Two electrons in a prolate quantum dot

Two electrons in a trap with frequencies 3, 3 and 1 have the relative Hamiltonian H = p² + ¼[9(x² + y²) + z²] + λ/r on ℝ³, in oscillator units, with λ = 9. E₁ ≤ E₂ ≤ … are its triplet levels that are even in z, with angular momentum 1 about that axis.

Bounds, including ρ, are rounded outwards (lower ones down, upper ones up). Gaps come from the printed numbers.

At λ = 0, the levels (i + ½) + 3(j + 1), with i even and j = 1, 3, …, begin with 6.5 at (0, 1), 8.5 at (2, 1), 10.5 at (4, 1), 12.5 at (0, 3), 12.5 at (6, 1), 14.5 at (2, 3), 14.5 at (8, 1) and 16.5 at (4, 3). The tangent 9/r ≥ 13.5/2.65 − 4.5r²/2.65³ takes 0.96724 off each squared trap frequency, leaving modes 0.1810 and 2.8342. So E₁ ≥ 10.853 from 5.0943 + 0.5 × 0.1810 + 2 × 2.8342 and E₂ ≥ 11.215 from 5.0943 + 2.5 × 0.1810 + 2 × 2.8342.

Trial functions are rᵏ Y(l, m = 1) exp(−0.425r²), with θ the angle from the z axis and |l| ≤ k ≤ D. H sends rᵏ to [l(l + 1) − k(k + 1)]rᵏ⁻² + λrᵏ⁻¹ + (1.7k + 2.55)rᵏ + (1.5275 − 2 cos²θ)rᵏ⁺², and between l = 1, 3 and 5, cos²θ has diagonal 1/5, 7/15, 19/39 and couplings √(8/175) and √(40/693).

Levels rise with λ, and if Eₙ₊₁ ≥ ρ, a state with mean η < ρ and variance σ² proves Eₙ ≥ η − σ²/(ρ − η). So start from E₈ ≥ 16.5, and raise λ while the Ritz value of E₇ (D = 28) stays under that.
λ | Ritz values just below η | η − σ²/(ρ − η) | from here on
4 | 12.17, 13.96, 15.00, 15.83 | 16.3632 − (7.4×10⁻⁵)/(16.5 − 16.3632) | E₇ ≥ 16.362
5.25 | 11.19, 12.69, 14.42, 15.65 | 16.24024 − 0.00136/(16.362 − 16.24024) | E₆ ≥ 16.229
6.25 | 10.42, 11.71, 13.12, 14.78 | 16.1348 − (3.0×10⁻⁵)/(16.229 − 16.1348) | E₅ ≥ 16.134
9 | 11.60, 13.02, 14.32 | 15.7904 − 0.00028/(16.134 − 15.7904) | E₄ ≥ 15.789

At λ = 9, take ρ = 15.789. On the lowest three Ritz vectors, each negative eigenvalue μ of H − ρ against (H − ρ)² gives one of Lehmann's lower bounds ρ + 1/μ, from E₃ down. E₁'s gap is relative to its Coulomb shift 5.10.
D | functions | E₃ | E₂ | E₁ | σ² for E₁ | gap | time
4 | 6 | [12.74, 17.74] | [5.52, 15.11] | ≤ 12.617 | 2.8 | – | 8 ms
6 | 12 | [13.32, 16.07] | [11.47, 13.96] | ≤ 12.004 | 2.0 | – | 10 ms
8 | 20 | [13.54, 15.18] | [11.77, 13.45] | [7.06, 11.74] | 1.0 | 92% | 10 ms
12 | 42 | [13.64, 14.49] | [12.55, 13.08] | [11.550, 11.607] | 0.12 | 1.1% | 20 ms
16 | 72 | [14.16, 14.34] | [13.002, 13.027] | [11.5979, 11.5993] | 0.0053 | 0.027% | 40 ms
24 | 156 | [14.32245, 14.32296] | [13.023996, 13.024022] | [11.59907411, 11.59907477] | 2.7×10⁻⁶ | 1.3×10⁻⁵% | 0.11 s
32 | 272 | [14.32293125, 14.32293155] | [13.024019442, 13.024019452] | [11.599074700, 11.599074701] | 6.0×10⁻¹⁰ | 2.0×10⁻⁸% | 0.24 s
Neither 8.5 nor 11.215 could have served as Temple's ρ for E₁. E₁'s trial state has weights 0.2045, 0.4584, 0.2437, 0.0736, 0.0163, 0.0030, 0.0005 in l = 1, 3, 5, 7, 9, 11, 13, and under 0.0001 in each other l.